Free energy of a spin-1 Heisenberg cluster on the octahedron

Quantum spins a, b, c, d, e, f of size 1 have H = ΣJ S·S′ = a·b + a·d + b·c + c·f + d·e + e·f + 2 (a·c + a·e + b·d + b·f + c·e + d·f). With ħ and Boltzmann's constant 1, bound F = −T ln Z at T = 5.

Bounds are rounded outwards (lower ones down, upper ones up), and the gaps between them come from the printed numbers.

There are 3⁶ = 729 states. With X = S(S + 1) = 2, the means mₙ of Hⁿ over them are m₁ = 0, m₂ = ΣJ²XX′/3 = (6×2² + 6×4×2²)/3 = 40 and, with eight triangles, abc, abd, ace, ade, bcf, bdf, cef and def, m₃ = (2/3)ΣΠ(JX) − ΣJ³XX′/6 = (2/3)(6×16 + 2×64) − 216/6 = 340/3. Exact integer traces give the next ones as 14320/3, 350620/9, 25586480/27, 109233628/9.

Adding angular momenta, b·(a + c) ≥ −3, 2 (a·c + a·e + c·e) ≥ −6, d·(a + e) ≥ −3, 2 (b·d + b·f + d·f) ≥ −6 and f·(c + e) ≥ −3, so H ≥ −21. Parallel spins give the ceiling 18.

Z/729 is the mean over the spectrum of φ(x) = exp(−(1/5)x), whose derivatives alternate in sign. A Gauss, Radau or Lobatto rule replaces the spectrum by a few weighted nodes with the same first K moments. It fixes none, one or both of those two ends as nodes, and the others are the roots of an orthogonal polynomial. By Hermite's remainder it overestimates Z if it has a node at −21, and otherwise underestimates it.
K = 2: Radau gives (40/481) φ(−21) + (441/481) φ(40/21) ≈ 5.546 + 0.626, so F ≥ −42.059.
   Radau gives (81/91) φ(−20/9) + (10/91) φ(18) ≈ 1.3882 + 0.0030, so F ≤ −34.609.
K = 3: Lobatto gives 0.034812 φ(−21) + 0.890424 φ(−350/507) + 0.07476 φ(18) ≈ 2.3215 + 1.0223 + 0.0020, so F ≥ −38.997.
   Gauss, from the roots of 6x² − 17x − 240, gives 0.6093 φ((17 − √6049)/12) + 0.3907 φ((17 + √6049)/12) ≈ 1.6778 + 0.0805, so F ≤ −35.780.
K = 4: Radau, from the roots of 8289x² − 50439x − 280220, gives 0.011578 φ(−21) + 0.7048 φ(−3.520) + 0.2836 φ(9.605) ≈ 0.7721 + 1.4250 + 0.0415, so F ≥ −36.988.
   Radau, from the roots of 2097x² + 5610x − 58210, gives 0.422413 φ(−6.7734) + 0.542043 φ(4.0982) + 0.0355443 φ(18) ≈ 1.637 + 0.239 + 0.001, so F ≤ −36.106.
K = 5: Lobatto, from the roots of 2246271x² + 805329x − 65946080, gives 0.004053 φ(−21) + 0.5088 φ(−5.601) + 0.4572 φ(5.242) + 0.02990 φ(18) ≈ 0.270 + 1.560 + 0.160 + 0.001, so F ≥ −36.402.
   Gauss, from the roots of x³ − 7.328x² − 98.57x + 179.8, gives 0.30278 φ(−7.9395) + 0.5931 φ(1.665) + 0.1041 φ(13.60) ≈ 1.4816 + 0.4251 + 0.0069, so F ≤ −36.203.
K = 6: Radau, from the roots of x³ − 10.670x² − 78.234x + 292.76, gives 0.0017207 φ(−21) + 0.38485 φ(−6.8814) + 0.53656 φ(2.9047) + 0.076869 φ(14.647) ≈ 0.115 + 1.524 + 0.300 + 0.004, so F ≥ −36.280.
   Radau, from the roots of x³ + 1.96838x² − 73.7026x − 78.2734, gives 0.194975 φ(−9.11329) + 0.54528 φ(−1.0483) + 0.23728 φ(8.193) + 0.022468 φ(18) ≈ 1.20656 + 0.67247 + 0.04609 + 0.00061, so F ≤ −36.234.

Twenty traces took 0.3 s. Gaps are relative to −T ln 729 − F, which is 3.28 at the last row's midpoint.
K | F ≥ | F ≤ | gap
6 | −36.280 | −36.234 | 1.4%
7 | −36.2467 | −36.2399 | 0.21%
8 | −36.2429 | −36.2414 | 0.046%
9 | −36.24178 | −36.24162 | 0.0049%
10 | −36.241695 | −36.241668 | 0.00082%
11 | −36.2416749 | −36.2416722 | 8.2×10⁻⁵%
For the lower bound at K = 6, the bond-by-bond floor −36 gives −36.390, and the floor −13.85 from a certified diagonalization gives −36.256.

The susceptibility has χT = tr M²e^(−H/T)/Z, with M = ΣSᶻ. The same rules bound that trace, on the spectrum weighted by M², and it is divided by the opposite bound on Z. The mean of M² over all states is ΣX/3 = 4, that of M²H is (2/9)ΣJXX′ = 16, and higher powers of H give 2152/9, 23536/9, 1136056/27, 50780656/81. With K = 12:
T | F ≥ | F ≤ | χT ≥ | χT ≤
20 | −132.787 | −132.786 | 3.293 | 3.294
10 | −67.731 | −67.730 | 2.748 | 2.749
5 | −36.242 | −36.241 | 2.003 | 2.004
5/2 | −21.899 | −21.897 | 1.258 | 1.260
5/4 | −16.30 | −16.09 | 0.60 | 0.95